C–D stretches of vinyl formate, deuterated, with 2 quanta

In vinyl formate (SMILES C=COC=O), with the dihedrals O–C–O–C near 0° and C–C–O–C near 180°, take 2 C–D bonds that share their C atom (with D in place of H), namely those of the CD₂ group, and no other motion. With Δrᵢ a bond's extension and Morse parameters a = 1.9 Å⁻¹, let xᵢ = aᵢΔrᵢ ∈ ℝ, pᵢ = −i∂/∂xᵢ and yᵢ = 1 − exp(−xᵢ). Masses, angles and B3LYP/def2-SVP force constants, rounded, give in cm⁻¹

H = 35.3(p₁² + p₂²) − 4.9p₁p₂ + 39900y₁² + 39500y₂².

With eigenvalues E₀ ≤ E₁ ≤ … counted by multiplicity, enclose the cluster E₃ to E₅, in which the bonds share 2 quanta. All claims are about this model, not about experiment.

Bounds, including derived ones and the highest Ritz value, are rounded outwards (lower ones down, upper ones up), and the fraction paid for each cross term is rounded up. Percentages come from the printed numbers.

Uncoupled, the Morse levels are 2373.580(v + ½) − 35.3(v + ½)² for bond 1 and 2361.652(v + ½) − 35.3(v + ½)² for bond 2. In products of those states the cluster's diagonal energies are 6885.3 for |20⟩; 6944.0 for |11⟩; 6861.5 for |02⟩. Moving one quantum gives elements such as ⟨20|H|11⟩ = −108.4; for harmonic bonds 1 and 2 with a single quantum it would be −2.45·33.54 = −82.2, where 33.54 is the geometric mean of √(39900/35.3) and √(39500/35.3). The eigenvalues of this block are the usual local-mode estimate, and are not bounds.

To count levels, pay for each cross term out of its two squares (2|ab| ≤ a² + b²). That leaves 0.93 of the pᵢ² terms and 1 of the yᵢ² terms, so H is at least a sum of Morse oscillators with levels 2288.997(v + ½) − 32.829(v + ½)² for bond 1 and 2277.495(v + ½) − 32.829(v + ½)² for bond 2. It gives E₃ ≥ 6624.8, which is 120 too low. But it has just 6 states with at most 2 quanta, and the lowest of the others, |03⟩, proves E₆ ≥ 8705.3.

That is 1639 above the highest Ritz value in those 6 products, 7066.24, so Temple's inequality, with that Ritz vector's variance, gives E₅ ≥ 7053.05. For the other levels it would divide by spacings inside the cluster. Lehmann's method needs only the outer gap: if (H − λ)(H − 8705.3) is negative on a j-dimensional space, then E_(6−j) > λ. The table gives the distance between Lehmann's and Ritz's bounds before rounding, for three levels and for the widest in the cluster, which is also given relative to the cluster's spread of 317.

quanta in the basis | functions | E₀ | E₃ | E₅ | widest | widest/spread | time
≤ 2 | 6 | 0.061 | 11 | 13 | 13 | 4.1% | 10 ms
≤ 4 | 15 | 0.00023 | 1.5 | 0.46 | 1.5 | 0.47% | 20 ms
≤ 6 | 28 | 3.4×10⁻⁶ | 0.0055 | 0.0087 | 0.0089 | 0.0028% | 20 ms
≤ 8 | 45 | 9.1×10⁻⁸ | 0.00020 | 0.00015 | 0.00020 | 6.3×10⁻⁵% | 30 ms

The best enclosures are 2348.56650 ≤ E₀ ≤ 2348.56651 and the following. The last column is the Ritz state's weight on products with all quanta in one bond, uncertified.

level | enclosure | block's eigenvalue | which is | weight
E₃ | [6744.87494, 6744.87515] | 6749.25 | too high | 0.62
E₄ | [6871.82956, 6871.82974] | 6876.14 | too high | 0.99
E₅ | [7061.38099, 7061.38114] | 7065.41 | too high | 0.39

The same calculation encloses the lower clusters. The lowest 2 levels of a cluster span [157.62, 157.63] with 1 quantum and [126.95, 126.96] with 2. So for these C–D bonds the span provably shrinks from 1 to 2 quanta.

Gaps and ratios use the printed bounds unless stated. Intermediate decimals and uncertified values are each rounded from full precision.